Bazley's bounds for two electrons on a 4-sphere, with screened Coulomb repulsion

Two electrons on the surface of a 4-sphere in ℝ⁵ have H = −½(∇₁² + ∇₂²) + V, with V = 30/(0.25r + r³) along the chord r, for unit radius. E is the second level of symmetry ³P°, whose states are functions of r times z₁ − z₂.

Bounds are rounded outwards (lower ones down, upper ones up). Gaps come from the printed numbers.

Write the state as f(r) times the free state with orbital momenta 0 and 1. On f, H = 2 + K + V, and means ⟨…⟩ have the weight r⁵(4 − r²) on [0, 2]. Here Krᵏ = ¼k(k + 8) rᵏ − k(k + 4) rᵏ⁻², so Kr² = −12 + 5r² and Kr⁴ = −32r² + 12r⁴. ⟨Krᵏ⟩ = 0 and ⟨r⟩ = 32/21 give ⟨r²⟩ = 12/5, ⟨r³⟩ = 128/33, ⟨r⁴⟩ = 32/5, ⟨r⁵⟩ = 1536/143, ⟨r⁶⟩ = 128/7, ⟨r⁷⟩ = 2048/65, ⟨r⁸⟩ = 384/7, ⟨r⁹⟩ = 8192/85 and ⟨r¹¹⟩ = 98304/323.

K has eigenfunctions f₀ = 1, f₁ = 1 − (5/12)r² and f₂ = 1 − r² + (7/32)r⁴, at 0, 5 and 12, and ⟨f₁²⟩ = ⟨1 − (5/6)r² + (25/144)r⁴⟩ = 1 − 2 + 10/9 = 1/9 and ⟨f₂²⟩ = ⟨1 − 2r² + (23/16)r⁴ − (7/16)r⁶ + (49/1024)r⁸⟩ = 1 − 24/5 + 46/5 − 8 + 21/8 = 1/40. If P projects on the first n, Schwarz's inequality gives Bazley's V ≥ P(PV⁻¹P)⁻¹P. K plus this smaller operator is an n × n matrix with all other levels untouched, so its levels are lower bounds. V⁻¹ = (0.25r + r³)/30 needs
⟨f₀|0.25r + r³|f₀⟩ = ⟨(1/4)r + r³⟩ = 8/21 + 128/33 = 328/77
⟨f₀|0.25r + r³|f₁⟩ = ⟨(1/4)r + (43/48)r³ − (5/12)r⁵⟩ = 8/21 + 344/99 − 640/143 = −5584/9009
⟨f₁|0.25r + r³|f₁⟩ = ⟨(1/4)r + (19/24)r³ − (455/576)r⁵ + (25/144)r⁷⟩ = 8/21 + 304/99 − 280/33 + 640/117 = 1312/3003
⟨f₀|0.25r + r³|f₂⟩ = ⟨(1/4)r + (3/4)r³ − (121/128)r⁵ + (7/32)r⁷⟩ = 8/21 + 32/11 − 132/13 + 448/65 = 428/15015
⟨f₁|0.25r + r³|f₂⟩ = ⟨(1/4)r + (31/48)r³ − (161/128)r⁵ + (941/1536)r⁷ − (35/384)r⁹⟩ = 8/21 + 248/99 − 1932/143 + 3764/195 − 448/51 = −81352/765765
⟨f₂|0.25r + r³|f₂⟩ = ⟨(1/4)r + (1/2)r³ − (105/64)r⁵ + (85/64)r⁷ − (1743/4096)r⁹ + (49/1024)r¹¹⟩ = 464738/4849845.
Normalized, V⁻¹ ≈ [[0.1420, −0.06198, 0.006009], [−0.06198, 0.1311, −0.06719], [0.006009, −0.06719, 0.1278]], which is inverted before rounding.
For n = 2, inverting and adding K gives [[8.875, 4.197], [4.197, 14.614]], with second eigenvalue 11.7445 + √(2.8695² + 4.197²) ≈ 16.829. Merging all its eigenvalues, 6.660 and 16.829, with the untouched 12, 21, … leaves E − 2 ≥ 12.000.
For n = 3, inverting and adding K gives [[9.473, 5.820, 2.615], [5.820, 19.022, 7.100], [2.615, 7.100, 23.437]], with second eigenvalue 15.048 < 21, so E − 2 ≥ 15.048.

Rayleigh–Ritz in the same functions gives upper bounds. Here are the bounds on E − 2, with gaps relative to V's shift of this level, about 10.2.
n | lower | upper | gap
2 | 12.000 | 25.632 | 134%
3 | 15.048 | 15.547 | 4.9%
4 | 15.171 | 15.187 | 0.16%
8 | 15.17847980 | 15.17848073 | 9.1×10⁻⁶%
16 | 15.17848021885 | 15.17848021925 | 3.9×10⁻⁹%
Even functions miss the cusp f′(0)/f(0) = 24. Inner projections and Rayleigh–Ritz on 12 powers of r, odd ones included (70 ms), give 15.17848021908 ≤ E − 2 ≤ 15.17848021919. Altogether 17.17848021908 ≤ E ≤ 17.17848021919.